Stability against breakup of a biexciton with hole mass 50 and electron mass 1 in a plane

Four point charges move in a continuous plane, with H = Σ pᵢ²/2mᵢ + Σᵢ<ⱼ qᵢqⱼ/rᵢⱼ and ħ = 1. Particles 1 to 4 have charges +1, +1, −1, −1 and masses 50, 50, 1, 1. E is the bottom of the spectrum, at zero total momentum, with identical particles symmetric in space. Labels such as 13 name groups of particles. Is there a bound state, and by how much?

All bounds are rounded outwards (lower ones down, upper ones up), with T and the required −V rounded up. Percentages come from the printed numbers and, except the first trial function's, are rounded down.

By the HVZ theorem the continuum starts at the lowest breakup into two fragments. A trial energy proves binding only against lower bounds on those. A fragment with no attraction counts as 0, and a pair with attraction −g/r and ν = 1/mᵢ + 1/mⱼ has −2g²/ν. Triples are bounded below by a verified local energy (Barta) or by their pairs. Upper bounds come from Gaussians or from their own breakups. Rounded outwards:
13, 14, 23, 24: g = 1, ν = 1.02, energy [−1.9608, −1.9607]
123, 124: [−2.5589, −2.5501], at least 30% below its pair 13
134, 234: [−2.2104, −2.1943], at least 11% below its pair 13

The breakups, up to symmetry, are:
fragments | their charges | energy
13 + 24 | 0, 0 | [−3.9216, −3.9214]
123 + 4 | +1, −1 | [−2.5589, −2.5501]
134 + 2 | −1, +1 | [−2.2104, −2.1943]
12 + 34 | +2, −2 | 0
The lowest is 13 + 24.

A first trial function is exp(−Σ aᵢⱼrᵢⱼ²), with a₁₃ = a₁₄ = a₂₃ = a₂₄ = 0.65 and the rest zero. Its kinetic energy is Σaν ≈ (4 × 0.65 × 1.02) ≈ 2.65. Each ⟨1/r⟩ is √(2π/Ω), where Ω is the pair's resistance in a network of conductances aᵢⱼ: Ω₁₂ = 1.538, Ω₁₃ = Ω₁₄ = Ω₂₃ = Ω₂₄ = 1.154, Ω₃₄ = 1.538. The potential energy is 2.021 − 4 × 2.333 + 2.021 ≈ −5.29. The total, about −2.64, is 33% short of −3.9216.

Sums of such Gaussians, symmetrized and with every aᵢⱼ locally optimized as a random search adds terms, under a growing cap on their widths, give in ball arithmetic the upper bounds U. Margins are relative, and rounded down.
Gaussians | U | margin below −3.9216 | seconds
1 | −3.67 | −6.42% | 0.03
3 | −4.56 | 16.2% | 0.09
8 | −4.79 | 22.1% | 0.4
20 | −4.8430 | 23.4% | 1.3
60 | −4.8500 | 23.6% | 3.5
200 | −4.8503 | 23.6% | 12

U first passes −3.9216 with three Gaussians. The system is bound, by at least 0.928. A separate splitting of H into triples gives E ≥ −6.241, so the binding energy is at most 2.32.

In the last trial state (⟨1/r⟩ is rounded so as to raise the energy, and ⟨r⟩ is uncertified):
pairs | qᵢqⱼ | ⟨1/r⟩ | ⟨r⟩ | ⟨r⟩ of the pair alone
12 | +1 | 2.2654 | 0.503 | –
13, 14, 23, 24 | −1 | 3.5118 | 0.536 | 0.510
34 | +1 | 2.0814 | 0.754 | –
Its potential energy is thus V ≤ −9.7004, and its kinetic energy is found to be T ≤ 6.2607/m₁ + 6.2607/m₂ + 2.3000/m₃ + 2.3000/m₄. For other masses the same state, best dilated, gives E ≤ −V²/(4T). That proves binding if it's below each breakup whose fragments don't have opposite charges, since a 1/r tail binds any that do. For example:
change | T | E ≤ | those breakups ≥ | verdict
m₁ × 0.8 | 4.8818 | −4.818 | −3.913 (13 + 24) | bound
m₁ × 1.25 | 4.8254 | −4.875 | −3.930 (13 + 24) | bound
m₃ × 0.8 | 5.4255 | −4.335 | −3.536 (13 + 24) | bound
m₃ × 1.25 | 4.3905 | −5.358 | −4.400 (13 + 24) | bound
m₁ and m₂ × 0.8 | 4.9131 | −4.788 | −3.903 (13 + 24) | bound
m₁ and m₂ × 1.25 | 4.8004 | −4.900 | −3.938 (13 + 24) | bound
m₃ and m₄ × 0.8 | 6.0005 | −3.920 | −3.150 (13 + 24) | bound
m₃ and m₄ × 1.25 | 3.9305 | −5.985 | −4.879 (13 + 24) | bound
At the original masses it's enough that −V ≥ 8.7228 > √(4 × 4.8505 × 3.9216). The repulsions add up to at most 4.347 and can only raise thresholds, so they could all be 22% stronger.